Delsarte–Yudin and Cohn–Woo three-point bounds for 21 particles on the sphere S³ with the Gaussian core exp(−2r²)

N = 21 classical particles lie on the unit sphere in ℝ⁴, and r is the chord between two. The energy E sums exp(−2r²) over all 210 pairs, and E₀ is its minimum.

Bounds are rounded outwards (lower ones down, upper ones up). The percentages that pairs and triples leave or close come from the printed bounds.

With t = x·y = 1 − r²/2, a pair has f(t) = exp(4t − 4). The zonal polynomials of S³ are P₁ = t, P₂ = (4t² − 1)/3, P₃ = 2t³ − t, P₄ = (16t⁴ − 12t² + 1)/5, P₅ = (16t⁵ − 16t³ + 3t)/3, P₆ = (64t⁶ − 80t⁴ + 24t² − 1)/7, … By the addition theorem, each structure factor S_k = 1 + (2/21) Σ_pairs P_k(t) is a sum of squares. For h = Σ c_k P_k,
E = 220.5 c₀ − 10.5 h(1) + Σ_pairs (f − h) + 10.5 Σ_(k≥1) c_k S_k,
so E₀ ≥ 220.5 c₀ − 10.5 h(1) if h ≤ f and c₁, c₂, … ≥ 0.

Where should h touch f? The uniform moments are ⟨t^j⟩ = 0, 1/4, 0, 1/8, 0, 5/64, … If S₁ to S_m vanished, a particle's 20 partners would have Σ t^j = 21⟨t^j⟩ − 1 = −1, 17/4, −1, 13/8, −1, 41/64, … up to j = m. Rule m, the Gauss or Radau quadrature for these sums, puts w partners at each root t of a polynomial. As f's derivatives are nonnegative, its Hermite interpolant there is an h ≤ f. Each has c_k ≥ 0, and proves E₀ ≥ 10.5 Σ w f. The last column is the rule's own 1 + Σ w P_(m+1)(t), which no real configuration can make negative. All entries are calculated from the unrounded t and w.
m | polynomial | t (w) | f(t) | lower bound | S_(m+1)
1 | 20t + 1 | −1/20 (20) | 0.01500 | 3.14 | −5.6
2 | (t + 1)(76t − 13) | −1 (3.78), 0.171 (16.22) | 0.0003355, 0.03631 | 6.19 | −5.4
3 | 64t² + 12t − 13 | −0.554 (9.05), 0.367 (10.95) | 0.001996, 0.07937 | 9.315 | −1.8
4 | (t + 1)(78t² − 2t − 13) | −1 (1.1), −0.396 (9.63), 0.421 (9.27) | 0.0003355, 0.003763, 0.09877 | 10.002 | −0.36
5 | 14t³ + 12t² − 3t − 2 | −0.921 (1.61), −0.363 (9.33), 0.427 (9.06) | 0.0004593, 0.004289, 0.1011 | 10.0495 | 3.9
At m = 6, the rule has a root outside (−1, 1). Rule 5 has S₇ = 1.7, S₈ = −1.0, S₉ = 0.90, S₁₀ = 1.0, S₁₁ = 1.2. Imposing S_k ≥ 0 up to k = 20 gives 10.0564.

For an explicit h of degree 5, round the nodes to −0.9, −0.9, −0.4, −0.4, 0.4, 0.4 (doubled where h is tangent). Calculated unrounded and shown to 6 decimals, f's divided differences are
order 0: 0.0005, 0.0005, 0.003698, 0.003698, 0.090718, 0.090718
order 1: 0.002002, 0.006395, 0.014791, 0.108775, 0.362872
order 2: 0.008786, 0.016793, 0.11748, 0.317621
order 3: 0.016014, 0.077451, 0.250177
order 4: 0.047259, 0.132866
order 5: 0.065852
h = 0.0005 + 0.002002(t + 0.9) + 0.008786(t + 0.9)² + 0.016014(t + 0.9)²(t + 0.4) + 0.047259(t + 0.9)²(t + 0.4)² + 0.065852(t + 0.9)²(t + 0.4)²(t − 0.4)
= 0.017318 + 0.070433t + 0.156068t² + 0.229104t³ + 0.192132t⁴ + 0.065852t⁵
= 0.080352 + 0.205563 P₁ + 0.225125 P₂ + 0.147478 P₃ + 0.060041 P₄ + 0.012347 P₅.
Here f − h = (t + 0.9)²(t + 0.4)²(t − 0.4)² f⁽⁶⁾(ξ)/720 ≥ 0, h(1) = 0.73091 and E₀ ≥ 10.043.

Could real particles follow rule 5? Call its shells A, B, C. The polynomials ℓ_a = Σ ℓ_ak P_k that are 1 on shell a and 0 on the others are 0.1261 − 0.0854 P₁ + 0.9957 P₂, 0.3255 − 1.1199 P₁ − 1.6995 P₂, 0.5484 + 1.2053 P₁ + 0.7038 P₂. Sums of their products would be uniform averages, so a pair in shell c, at t, would carry 21 Σ ℓ_ak ℓ_bk P_k(t)/n_k − ℓ_a(1)δ_bc − ℓ_b(1)δ_ac triangles with the other sides a and b, where n_k = 1, 4, 9 counts harmonics. The table uses the unrounded t and ℓ, and takes each triangle on one of its sides.
ab on c | Gram determinant | count
AA on A | −3.112 | 0.073
AB on A | −1.446 | −0.26
AC on A | −0.155 | 0.798
BB on A | −0.355 | 1.54
BC on A | 0.122 | 8.05
CC on A | −0.55 | 0.212
BB on B | 0.509 | 3.76
BC on B | 0.667 | 4.303
CC on B | 0.371 | 3.366
CC on C | 0.608 | 4.555
The count is negative for AB on A. The count is positive, although a negative determinant forbids the triangle, for AA on A, AC on A, BB on A and CC on A.

For three distinct particles x, y, z let u = x·y, v = x·z, p = y·z − uv and q = (1 − u²)(1 − v²). The zonal polynomials of the azimuths about x become Q₀ = 1, Q₁ = p, Q₂ = (3p² − q)/2, Q₃ = (5p³ − 3pq)/2, Q₄ = (35p⁴ − 30p²q + 3q²)/8, Q₅ = (63p⁵ − 70p³q + 15pq²)/8, … Averaged over triples, M_k[i, j] = 19⟨u^i v^j Q_k⟩ + ⟨u^(i+j) (1 − u²)^k⟩ is positive semidefinite, by the same addition theorem, and the Gram determinant requires q ≥ p². A semidefinite program adds this up to total degree D, and interval arithmetic verifies its bound.
D | moments | nearest shells t (w) with w > 0.06, uncertified | lower bound | seconds
10 | 66 | −1 (0.7), −0.93 (0.5), −0.44 (7.4), −0.16 (2.6), 0.43 (8.8) | 10.0683 | 0.4
12 | 101 | …, −0.47 (5.1), −0.3 (4.4), 0.12 (0.4), 0.4 (5.9), 0.48 (3) | 10.0831 | 1.2
14 | 146 | …, −0.85 (0.3), −0.46 (5.2), −0.31 (4.2), 0.12 (0.7), 0.43 (8.7) | 10.0894 | 3.3
16 | 203 | …, −0.85 (0.2), −0.43 (7.7), −0.23 (1.9), 0.32 (2.8), 0.45 (6.5) | 10.0932 | 7.5
At D = 14 and 16 the partners aren't all resolved into sharp shells. Each t is a group's mean, and the rms spread about the means is 0.04 and 0.05.

The best of 1000 numerical descents has, numerically, 4 kinds of site (8 + 6 + 6 + 1), with t from −0.999 to 0.521. Its verified energy gives 10.0932 ≤ E₀ ≤ 10.1348. Random positions average 18.769, so the correlation energy (the amount that the upper bound saves) is 8.634. Pairs alone leave 0.91% of the correlation energy. Triples close 15.2% of that at D = 10, 34.1% at D = 12, 42.1% at D = 14 and 46.9% at D = 16, leaving 0.48%.

At D = 12 the gain over pairs (uncertified) falls to 95% without q ≥ p², 94% without M₀, 5% without M₁, 42% without M₂ and 58% without M₃. It stays above 95% without any one of M₄ and M₅. These tests don't cover the other constraints. At D = 16, S₁ to S₉ are 0, 0.00040, 0, 0.0027, 0.041, 4.3, 0.30, 0.56, 0.028 in the relaxed optimum (where 0 means under 10⁻⁴) and 1.9×10⁻⁵, 1.7×10⁻⁶, 0.0021, 0.0020, 0.22, 4.0, 0.30, 0.74, 0.16 in the trial. On the trial, the certificate's slack comes from penalized triangles (41%), M₄ (20%), M₁ (13%), M₂ (13%), M₀ (8%) and smaller terms (5%).